Two bosons in a harmonic trap with a barrier, in one dimension

Two bosons (ħ = m = 1) move in the continuum on the whole line, in the potential v(x) = 0.125x² + 2 exp(−(x − 0.25)²/0.25). They have the Rydberg-dressed repulsion w(r) = 1/[1 + (r/2)⁶]. E is the lowest level, and E′ the second level.

Bounds, including those on v and orbital energies, are rounded outwards (lower ones down, upper ones up). Tabulated gaps come from the printed numbers.

Cutting the line at ±7 with Neumann conditions can only lower E, and v ≥ 6.125 outside. With one or two particles out there, their repulsion dropped and the rest bounded as below, the energy is at least 0.625 + 6.125 = 6.750 or 2 × 6.125 = 12.250. So a lower bound for |x| < 7 holds on the whole line, up to 6.750.

Inside the cuts, orbitals 1 to 5 have energies of at least 0.625, 0.859, 1.519, 1.875, 2.438. Dropping w gives E ≥ 2 × 0.625 = 1.250.

A preliminary trial state gives E ≤ 1.64. Bazley's inequality w ≥ P[P(w + c)⁻¹P]⁻¹P − c holds for any projection P and shift c > 0. If P keeps the orbital products with energy under the cutoff 1.64 + c, all others stay at or above 1.64, and a finite matrix gives the bound. For the orbitals (1,1) alone, ⟨w⟩ ≈ 0.804 would become 1/0.7149 − 0.7 ≈ 0.699 at c = 0.7. The cutoff 2.34 keeps (1,1), (1,2), (1,3) and (2,2), where 1/(w + 0.7) ≈ [[0.715, −0.160, 0.084, −0.109], [−0.160, 0.952, −0.133, 0.203], [0.084, −0.133, 0.786, −0.100], [−0.109, 0.203, −0.100, 0.772]]. From unrounded entries and orbital energies, H becomes [[2.029, 0.204, −0.105, 0.142], [0.204, 1.944, 0.141, −0.258], [−0.105, 0.141, 2.767, 0.118], [0.142, −0.258, 0.118, 2.417]], which gives 1.628. The best trial state's main configurations in the first eight orbitals have these uncertified weights.
orbitals | energy | in that matrix's lowest state | in the best trial state
(1,2) | 0.625 + 0.859 = 1.484 | 0.5350 | 0.5247
(1,1) | 2 × 0.625 = 1.250 | 0.2998 | 0.2987
(2,2) | 2 × 0.859 = 1.718 | 0.1331 | 0.1305
(1,3) | 0.625 + 1.519 = 2.144 | 0.0321 | 0.0323
(2,3) | 0.859 + 1.519 = 2.378 | left out | 0.0075
(1,4) | 0.625 + 1.875 = 2.500 | left out | 0.0044
(2,5) | 0.859 + 2.438 = 3.297 | left out | 0.0004
all others | – | under 0.0005 | 0.0015

Rayleigh–Ritz with walls at ±7 gives upper bounds, and gaps are relative to w's effect, 0.386.
c | cutoff | Neumann states | lower | upper | gap | time
0.7 | 2.34 | 4 | 1.628 | 1.658 | 7.8% | 30 ms
2 | 3.64 | 12 | 1.6350 | 1.6380 | 0.78% | 30 ms
5 | 6.64 | 43 | 1.63596 | 1.63623 | 0.070% | 30 ms
10 | 11.64 | 126 | 1.636003 | 1.636027 | 0.0062% | 40 ms
30 | 31.64 | 454 | 1.6360079 | 1.6360103 | 0.00062% | 0.18 s
At the fixed cutoff 11.64, c = 0.5 gives 1.6358152, c = 5 gives 1.6359848, c = 10 gives 1.6360036 and c = 11 gives only the omitted states' 11.64 − 11 = 0.64. Altogether 1.6360079 ≤ E ≤ 1.6360103. Even without w, the enclosures of the orbital energies would leave a gap of 1.5×10⁻⁶.

The same method encloses the other states.
state | bound without w (inside the cuts) | main orbitals and weight | lower | upper | minus E
second level | 1.484 | (1,1), 63% | 2.181169 | 2.181187 | [0.5451587, 0.5451791]
third level | 1.718 | (2,2), 40% | 2.431440 | 2.431458 | [0.7954297, 0.7954501]

Other repulsions give:
w | E | E′ − E
0.1/[1 + (r/2)⁶] | [1.32831, 1.32832] | [0.20582, 0.20585]
0.25/[1 + (r/2)⁶] | [1.42684, 1.42686] | [0.18693, 0.18696]
0.5/[1 + (r/2)⁶] | [1.53196, 1.53197] | [0.25377, 0.25379]
1.5/[1 + (r/2)⁶] | [1.70092, 1.70094] | [0.75595, 0.75599]